Testing the pair occupations of four fermion modes

Let pᵢ = ⟨nᵢ⟩ and pᵢⱼ = ⟨nᵢnⱼ⟩, in percent. Does any state, with any mixture of particle numbers, have these values?
  (a) p₁ = 34, p₂ = 48, p₃ = 58, p₄ = 60, p₁₂ = 34, p₁₃ = 34, p₁₄ = 30, p₂₃ = 48, p₂₄ = 38, p₃₄ = 48
  (b) p₁ = 40, p₂ = 44, p₃ = 42, p₄ = 32, p₁₂ = 10, p₁₃ = 14, p₁₄ = 8, p₂₃ = 8, p₂₄ = 8, p₃₄ = 8
  (c) p₁ = 38, p₂ = 38, p₃ = 44, p₄ = 36, p₁₂ = 12, p₁₃ = 10, p₁₄ = 6, p₂₃ = 6, p₂₄ = 6, p₃₄ = 12
  (d) p₁ = 35, p₂ = 30, p₃ = 60, p₄ = 40, p₁₂ = 0, p₁₃ = 25, p₁₄ = 10, p₂₃ = 15, p₂₄ = 30, p₃₄ = 15

(a) A two-body density matrix must obey the N-representability conditions D, G and Q. Their diagonal parts say that a pair's four outcomes have nonnegative probabilities, pᵢⱼ, pᵢ − pᵢⱼ, pⱼ − pᵢⱼ and 100 − pᵢ − pⱼ + pᵢⱼ:
modes | both | first only | second only | neither
1 2 | 34 | 0 | 14 | 52
1 3 | 34 | 0 | 24 | 42
1 4 | 30 | 4 | 30 | 36
2 3 | 48 | 0 | 10 | 42
2 4 | 38 | 10 | 22 | 30
3 4 | 48 | 10 | 12 | 30
For three modes, the unknown ⟨nᵢnⱼnₖ⟩ cancels between opposite outcomes. All three agree with probability 100 − pᵢ − pⱼ − pₖ + pᵢⱼ + pᵢₖ + pⱼₖ (the T1 condition), and i alone differs with pᵢ − pᵢⱼ − pᵢₖ + pⱼₖ (T2):
modes | agree | each alone differs
1 2 3 | 76 | 14, 0, 10
1 2 4 | 60 | 8, 6, 26
1 3 4 | 60 | 18, 6, 16
2 3 4 | 68 | 10, 0, 22

All pass, and a mixture of occupations has these values: 30% 0000, 12% 0001, 10% 0011, 6% 0110, 8% 0111, 4% 1110, 30% 1111.

(b) For pairs:
modes | both | first only | second only | neither
1 2 | 10 | 30 | 34 | 26
1 3 | 14 | 26 | 28 | 32
1 4 | 8 | 32 | 24 | 36
2 3 | 8 | 36 | 34 | 22
2 4 | 8 | 36 | 24 | 32
3 4 | 8 | 34 | 24 | 34
For triples:
modes | agree | each alone differs
1 2 3 | 6 | 24, 40, 30
1 2 4 | 10 | 30, 34, 26
1 3 4 | 16 | 26, 28, 30
2 3 4 | 6 | 36, 34, 24

All pass. But X = n₁ + n₂ + n₃ + n₄ − 1 is a whole number, so X(X − 1)/2 ≥ 0. As n² = n, its mean in percent would be
  100 − p₁ − p₂ − p₃ − p₄ + p₁₂ + p₁₃ + p₁₄ + p₂₃ + p₂₄ + p₃₄ = 100 − 40 − 44 − 42 − 32 + 10 + 14 + 8 + 8 + 8 + 8 = −2,
so no state has these values.

(c) For pairs:
modes | both | first only | second only | neither
1 2 | 12 | 26 | 26 | 36
1 3 | 10 | 28 | 34 | 28
1 4 | 6 | 32 | 30 | 32
2 3 | 6 | 32 | 38 | 24
2 4 | 6 | 32 | 30 | 32
3 4 | 12 | 32 | 24 | 32
For triples:
modes | agree | each alone differs
1 2 3 | 8 | 22, 30, 40
1 2 4 | 12 | 26, 26, 36
1 3 4 | 10 | 34, 28, 28
2 3 4 | 6 | 38, 32, 24

All pass. But X = n₁ + n₂ + n₃ + n₄ − 1 is a whole number, so X(X − 1)/2 ≥ 0. Its mean in percent would be
  100 − p₁ − p₂ − p₃ − p₄ + p₁₂ + p₁₃ + p₁₄ + p₂₃ + p₂₄ + p₃₄ = 100 − 38 − 38 − 44 − 36 + 12 + 10 + 6 + 6 + 6 + 12 = −4,
so no state has these values.

(d) For pairs:
modes | both | first only | second only | neither
1 2 | 0 | 35 | 30 | 35
1 3 | 25 | 10 | 35 | 30
1 4 | 10 | 25 | 30 | 35
2 3 | 15 | 15 | 45 | 25
2 4 | 30 | 0 | 10 | 60
3 4 | 15 | 45 | 25 | 15
For triples:
modes | agree | each alone differs
1 2 3 | 15 | 25, 40, 20
1 2 4 | 35 | 55, 10, 0
1 3 4 | 15 | 15, 30, 40
2 3 4 | 30 | 0, 60, 10

All pass, and a mixture of occupations has these values: 15% 0000, 20% 0010, 15% 0101, 15% 0111, 10% 1001, 25% 1010.